Hydrogen in a lens-shaped cavity and an electric field

Hard paraboloids keep an electron to r + z < 6 and r − z < 6, with H = −½∇² − 1/r + 0.2z, in atomic units. Enclose E, the lowest level with L_z = 2, in the 3D continuum.

Bounds are rounded outwards (lower ones down, upper ones up), as are the least and greatest ratios before they are added. Gaps come from the printed numbers.

The cavity runs from z = −3 to 3, so the free atom gives E ≥ −1/18 − 0.6.

With ξ = r + z, η = r − z and ψ = (x + iy)² f(ξ)g(η), r(H − ε)ψ/ψ = α(ξ) + β(η) − 1, where
  αf = −ξf″ − 3f′ + (0.05ξ² − ½εξ)f,
  βg = −ηg″ − 3g′ + (−0.05η² − ½εη)g.
For positive f and g that vanish at the wall, min α + min β ≥ 1 proves E ≥ ε, and max α + max β ≤ 1 proves E ≤ ε, since (H − ε)ψ/ψ then has one sign (Barta). Put ξ = 6t in f and η = 6t in g, with derivatives in t from now on. When a quotient's numerator and denominator are expanded in t^j(1 − t)^(n − j), it is a weighted mean of the ratios of their coefficients.

At ε = 0.39:
  6αf = −t f″ − 3f′ − (7.02t − 10.8t²)f, and a finite α needs f″(1) = −3f′(1),
  f = (1 − t)(8 − 8t + 3t³ − t⁴) = 8 − 16t + 8t² + 3t³ − 4t⁴ + t⁵,
  α = (48 − 72.16t + 81.56t² − 51.4t³ − 21.06t⁴ + 39.42t⁵ − 10.8t⁶)/[6(8 − 8t + 3t³ − t⁴)],
  with ratios 48/48 ≈ 1.0000, 215.84/240 ≈ 0.8993, 440.76/480 ≈ 0.9183, 513.24/498 ≈ 1.0306, 312.5/288 ≈ 1.0851, 96.54/90 ≈ 1.0727, 13.56/12 ≈ 1.1300.
  6βg = −t g″ − 3g′ − (7.02t + 10.8t²)g, and a finite β needs g″(1) = −3g′(1),
  g = (1 − t)(9 + 6t − t² − 4t³ − 6t⁴ + 4t⁵) = 9 − 3t − 7t² − 3t³ − 2t⁴ + 10t⁵ − 4t⁶,
  β = (9 + 1.82t − 29.32t² + 100.22t³ − 153.12t⁴ + 85.32t⁵ + 36.72t⁶ − 43.2t⁷)/[6(9 + 6t − t² − 4t³ − 6t⁴ + 4t⁵)],
  with ratios 9/54 ≈ 0.1667, 64.82/414 ≈ 0.1566, 170.6/1344 ≈ 0.1269, 295.92/2376 ≈ 0.1245, 305.96/2418 ≈ 0.1265, 150.38/1386 ≈ 0.1085, 76.2/408 ≈ 0.1868, 7.44/48 ≈ 0.1550.
Since 0.899 + 0.108 > 1, E ≥ 0.39.

At ε = 0.48:
  6αf = −t f″ − 3f′ − (8.64t − 10.8t²)f,
  f = (1 − t)(7 − 4t − 6t² + 7t³ − 2t⁴) = 7 − 11t − 2t² + 13t³ − 9t⁴ + 2t⁵,
  α = (33 − 11.48t − 35.84t² + 78.64t³ − 125.28t⁴ + 92.88t⁵ − 21.6t⁶)/[6(7 − 4t − 6t² + 7t³ − 2t⁴)],
  with ratios 33/42 ≈ 0.7857, 186.52/228 ≈ 0.8181, 401.76/474 ≈ 0.8476, 480.48/498 ≈ 0.9648, 275.8/288 ≈ 0.9576, 75.48/90 ≈ 0.8387, 10.32/12 ≈ 0.8600.
  75βg = −12.5t g″ − 37.5g′ − (108t + 135t²)g,
  g = (1 − t)(2 + 2t − 2t³ − t⁴ + t⁵) = 2 − 2t² − 2t³ + t⁴ + 2t⁵ − t⁶,
  β = (−16t + 89t² + 5t³ − 384t⁴ + 378t⁵ + 27t⁶ − 135t⁷)/[75(2 + 2t − 2t³ − t⁴ + t⁵)],
  with ratios 0/150 ≈ 0.0000, −16/1200 ≈ −0.0133, −7/4050 ≈ −0.0017, 210/7350 ≈ 0.0286, 206/7575 ≈ 0.0272, −94/4350 ≈ −0.0216, 0/1275 ≈ 0.0000, −36/150 ≈ −0.2400.
Since 0.965 + 0.029 < 1, E ≤ 0.48.

Polynomials fitted to flatten α and β do better, and are checked exactly. Numerical solutions guide the fits and each ε. The ranges are taken at ε ≈ E, and gaps are relative to the rise 0.487 above the free level. Degree 2 gave no enclosure.
degree | range of α | range of β | lower | upper | relative gap | seconds
3 | 0.18 | 0.28 | 0.35 | 0.62 | 0.55 | 0.2
4 | 0.17 | 0.26 | 0.35 | 0.54 | 0.39 | 0.2
6 | 0.0017 | 0.0063 | 0.4297 | 0.4328 | 0.0064 | 0.09
8 | 1.3e-4 | 1.4e-4 | 0.43125 | 0.43136 | 2.3e-4 | 0.1
11 | 2.6e-7 | 7.8e-8 | 0.43130082 | 0.43130096 | 2.9e-7 | 0.2
15 | 7.9e-12 | 9.5e-11 | 0.431300891740 | 0.431300891782 | 8.6e-11 | 0.2
α and β approach the separation constants 0.9278 and 0.0722 (uncertified).

Varying the coefficient of z:
coefficient of z | lower | upper
−0.2 | 0.431300 | 0.431301
0 | 0.461887 | 0.461888
0.2 | 0.431300 | 0.431301
0.4 | 0.342155 | 0.342156
E is concave in that coefficient, so at 0.2 the chords give −0.45 ≤ ⟨z⟩ ≤ −0.15.